The total spin of the ground state of a Heisenberg magnet on a tree of ten sites

Site i has spin sᵢ and spin vector Sᵢ (ħ = 1). How large can the total spin of a ground state be, and how much does a larger spin cost?
  H = S₁·S₂ + 2S₂·S₃ + S₃·S₄ + S₄·S₅ + S₅·S₆ + 3S₅·S₇ + 2S₆·S₈ + 3S₇·S₉ + 2S₈·S₁₀, with all spins 1/2

Bounds are rounded outwards (lower ones down, upper ones up). Percentages come from the rounded numbers as printed.

First take −4a − 3b + 4c + 3d, where a = (1,2)(3,4)(5,6)(7,9)(8,10), b = (1,2)(3,4)(5,7)(6,9)(8,10), c = (1,4)(2,3)(5,6)(7,9)(8,10), d = (1,4)(2,3)(5,7)(6,8)(9,10) are products of singlets (↑↓ − ↓↑)/√2. Between two of them, Sᵢ·Sⱼ is −3/4 or 3/4 times the overlap if their bonds link i to j in an odd or even number of steps, and otherwise 0. So
  ⟨a|H|a⟩ = (3/4)(−1 − 1 − 1 − 3 − 2) = −6
  ⟨a|b⟩ = 1/2, ⟨a|H|b⟩ = (3/8)(−1 − 1 − 1 − 3 − 3 − 2) = −33/8
  ⟨a|c⟩ = −1/2, ⟨a|H|c⟩ = (−3/8)(−1 − 2 − 1 − 1 − 3 − 2) = 15/4
  ⟨a|d⟩ = −1/8, ⟨a|H|d⟩ = (−3/32)(−1 − 2 − 1 − 1 − 3 − 2 − 3 − 2) = 45/32
  ⟨b|H|b⟩ = (3/4)(−1 − 1 − 3 − 2) = −21/4
  ⟨b|c⟩ = −1/4, ⟨b|H|c⟩ = (−3/16)(−1 − 2 − 1 − 1 − 3 − 3 − 2) = 39/16
  ⟨b|d⟩ = −1/4, ⟨b|H|d⟩ = (−3/16)(−1 − 2 − 1 − 3 − 2 − 2) = 33/16
  ⟨c|H|c⟩ = (3/4)(−2 − 1 − 3 − 2) = −6
  ⟨c|d⟩ = 1/4, ⟨c|H|d⟩ = (3/16)(−2 − 1 − 3 − 2 − 3 − 2) = −39/16
  ⟨d|H|d⟩ = (3/4)(−2 − 3 − 2) = −21/4
and ⟨H⟩ = [16·(−6) + 24·(−33/8) − 32·(15/4) − 24·(45/32) + 9·(−21/4) − 24·(39/16) − 18·(33/16) + 16·(−6) + 24·(−39/16) + 9·(−21/4)]/[16 + 24·(1/2) − 32·(−1/2) − 24·(−1/8) + 9 − 24·(−1/4) − 18·(−1/4) + 16 + 24·(1/4) + 9] = −1849/260 ≤ −7.1115.

If the spins of two groups of sites add up to p ≥ q, the scalar product of their spin vectors is at least −q(p + 1). Two groups of sites whose spins add up to p and q have, at total spin S, a scalar product of at least [S(S+1) − p(p+1) − q(q+1)]/2. When a block's field μ equals one of its allowed values of S, S(S+1)/2 − μS is least there. A multiplet of spin 3 or more has a member with Σᵢ Sᵢᶻ ≥ 3. On it, write H as the sum of the left sides in
  (3/2)(−S₁ᶻ) ≥ −3/4
  (1/2)(−S₄ᶻ) ≥ −1/4
  S₄·S₅ − (S₄ + S₅)ᶻ ≥ (2 − 2·(3/4))/2 − 1 = −3/4
  S₇·S₉ − (S₇ + S₉)ᶻ ≥ −3/4
  S₂·(S₁ + S₃) − (3/2)(S₁ + S₂ + S₃)ᶻ ≥ (15/4 − 3/4 − 2)/2 − 9/4 = −7/4
  S₃·(S₂ + S₄) − (3/2)(S₂ + S₃ + S₄)ᶻ ≥ −7/4
  S₅·(S₆ + S₇) ≥ −(1/2)·2 = −1
  (2/3)S₇·(S₅ + S₉) ≥ −(2/3)·(1/2)·2 = −2/3
  (4/3)[S₇·(S₅ + S₉) − (3/2)(S₅ + S₇ + S₉)ᶻ] ≥ (4/3)[(15/4 − 3/4 − 2)/2 − 9/4] = −7/3
  2[S₈·(S₆ + S₁₀) − (3/2)(S₆ + S₈ + S₁₀)ᶻ] ≥ 2[(15/4 − 3/4 − 2)/2 − 9/4] = −7/2
  3Σᵢ Sᵢᶻ ≥ 9
The shared terms add up: −3/2 − 1·(3/2) + 3 = 0 for S₁ᶻ; −1/2 − 1 − 1·(3/2) + 3 = 0 for S₄ᶻ; −1 − (4/3)·(3/2) + 3 = 0 for S₅ᶻ, S₇ᶻ, S₉ᶻ; 1 + 2/3 + 4/3 = 3 for S₇·S₉, S₅·S₇; 1 + 1 = 2 for S₂·S₃; −1·(3/2) − 1·(3/2) + 3 = 0 for S₂ᶻ, S₃ᶻ; −2·(3/2) + 3 = 0 for S₈ᶻ, S₆ᶻ, S₁₀ᶻ. So its energy is at least −9/2 = −4.5.

Every ground state therefore has spin at most 2, and reaching spin 3 costs at least −9/2 + 1849/260 = 679/260 ≥ 2.6115. Numerically (uncertified) the two energies are −7.562 and −3.806, so that is 70% of the true cost.